Band bottom of a body-centred tetragonal array of quantum dots with space group I4/mmm

A particle in the infinite continuum has H = −∇²/(4π²) + V. The cell is spanned by perpendicular vectors of lengths 1, 1 and 1.25, with the extra translation (1/2, 1/2, 1/2). With centres in fractional coordinates, V = −12 in balls of radius 0.21 centred at (1/4, 1/4, 1/4), (1/4, 1/4, 3/4), (1/4, 3/4, 1/4) and (1/4, 3/4, 3/4); V = −12 in a ball of radius 0.16 centred at (0, 0, 0); and V = 0 elsewhere. Bound its least energy E₀.

Bounds are rounded outwards (lower ones down, upper ones up), and each term in a sum's upper bound is rounded up. Percentage widths come from the printed numbers.

The balls fill f = 8×(4π/3)×0.21³/1.25 ≈ 0.24827 and 2×(4π/3)×0.16³/1.25 ≈ 0.027452 of the cell. So ⟨V⟩ ≈ −3.3087, its variance is σ² ≈ 28.76, and −12 ≤ E₀ ≤ −3.30. Wave vectors are listed in the reciprocal basis, so exp(2πi G·r) is periodic for integers G = (h, j, l) with h + j + l even, and |G|² = h² + j² + 0.64l². The ground state is periodic, and every wave but the constant has kinetic energy t = |G|² ≥ 1.64. Temple's bound fails, since 1.64 − 12 doesn't exceed ⟨V⟩. Capping all those t at 1.64 lowers H to 1.64 + V minus 1.64 times the projector on the constant. So E is a lower bound if 1.64 + V − E is positive, with harmonic mean at least 1.64. At E = −10.86 that mean is 1/(0.24827/0.5 + 0.027452/0.5 + 0.724278/12.5) ≈ 1.641.

The Fourier coefficients are V(G) = Σ V f F S, where F = 3(sin x − x cos x)/x³ at x = 2π|G| × radius, and S is the mean of exp(−2πi G·r) over the centres. Let w sum |V(G)|² over a set of equivalent G, so that by Parseval the w total σ². Off the constant, H ≥ t − 12, so by the Schur complement any E below −10.36 with Σ w/(t − 12 − E) ≤ ⟨V⟩ − E is a lower bound. Try E = −11.28, with F and w calculated from unrounded values:

G | count | t | x | F | S | w | w/(t − 0.72) ≤
(1, 0, 1) | 8 | 1.64 | 1.69, 1.29 | 0.742, 0.844 | 0, 1 | 0.6181 | 0.672
(1, 1, 0) | 4 | 2 | 1.87, 1.42 | 0.692, 0.812 | 0, 1 | 0.2862 | 0.224
(0, 0, 2) | 2 | 2.56 | 2.11, 1.61 | 0.620, 0.764 | −1, 1 | 5.0848 | 2.764
(2, 0, 0) | 4 | 4 | 2.64, 2.01 | 0.456, 0.650 | −1, 1 | 5.2429 | 1.599
(1, 1, 2) | 8 | 4.56 | 2.82, 2.15 | 0.401, 0.609 | 0, 1 | 0.3218 | 0.084
(2, 1, 1) | 16 | 5.64 | 3.13, 2.39 | 0.306, 0.535 | 0, 1 | 0.4961 | 0.101
(2, 0, 2) | 8 | 6.56 | 3.38, 2.57 | 0.237, 0.476 | 1, 1 | 5.9554 | 1.020
(1, 0, 3) | 8 | 6.76 | 3.43, 2.61 | 0.223, 0.464 | 0, 1 | 0.1869 | 0.031

The remaining 10.568, or 37% of σ², has t ≥ 8 and adds at most 1.452. The total, 7.947, is under ⟨V⟩ − E ≥ 7.971, so E₀ ≥ −11.28, which is worse than −10.86.

Now keep all waves below t = Λ, and write [g] for a function's matrix in them. Schur's bound subtracts ([V²] − [V]²)/(Λ − 12 − E) from [V]. Capping the kinetic energy at Λ replaces [V] by [1/(Λ + V − E)]⁻¹ − Λ + E, since a positive g is at least [1/g]⁻¹. Either way, E is a lower bound if t plus that matrix has no eigenvalue below E.

waves | Λ | Ritz (upper) | Schur | capped | width/(⟨V⟩ − E₀) | time
1 | 1.64 | −3.30 | −13.26 | −10.86 | 149% | 7 ms
15 | 4 | −5.27 | −12.73 | −9.63 | 86% | 10 ms
59 | 8 | −7.78 | −10.33 | −8.84 | 21% | 17 ms
161 | 16 | −8.30 | −8.71 | −8.57 | 5.3% | 55 ms
395 | 29 | −8.34 | −8.50 | −8.47 | 2.6% | 0.3 s
1001 | 52.8 | −8.372 | −8.429 | −8.421 | 0.97% | 3.0 s

So −8.421 ≤ E₀ ≤ −8.372. The table's percentages take ⟨V⟩ − E₀ as 5.0633. From 161 waves on, the width falls about as Λ^−1.4. The Ritz state has kinetic energy 2.6, and 91% and 0.21% of its weight in the two sets of balls, which fill 25% and 2.7%.

Second-order perturbation theory has Σw/t ≈ 0.3769 + 0.1431 + 1.9863 + 1.3107 + 0.0706 + 0.0880 + 0.9078 + 0.0276, plus at most 1.321. Its energy, in [−9.55, −8.21], isn't placed on either side of E₀ by these bounds.

At other strengths:

V scaled by | ⟨V⟩ | capped, one wave | E₀ from 395 waves
−1 | 3.31 | 0.41 | [1.064, 1.112]
0.25 | −0.83 | −2.03 | [−1.229, −1.215]
1 | −3.31 | −10.86 | [−8.47, −8.34]
4 | −13.23 | −46.83 | [−43.66, −43.21]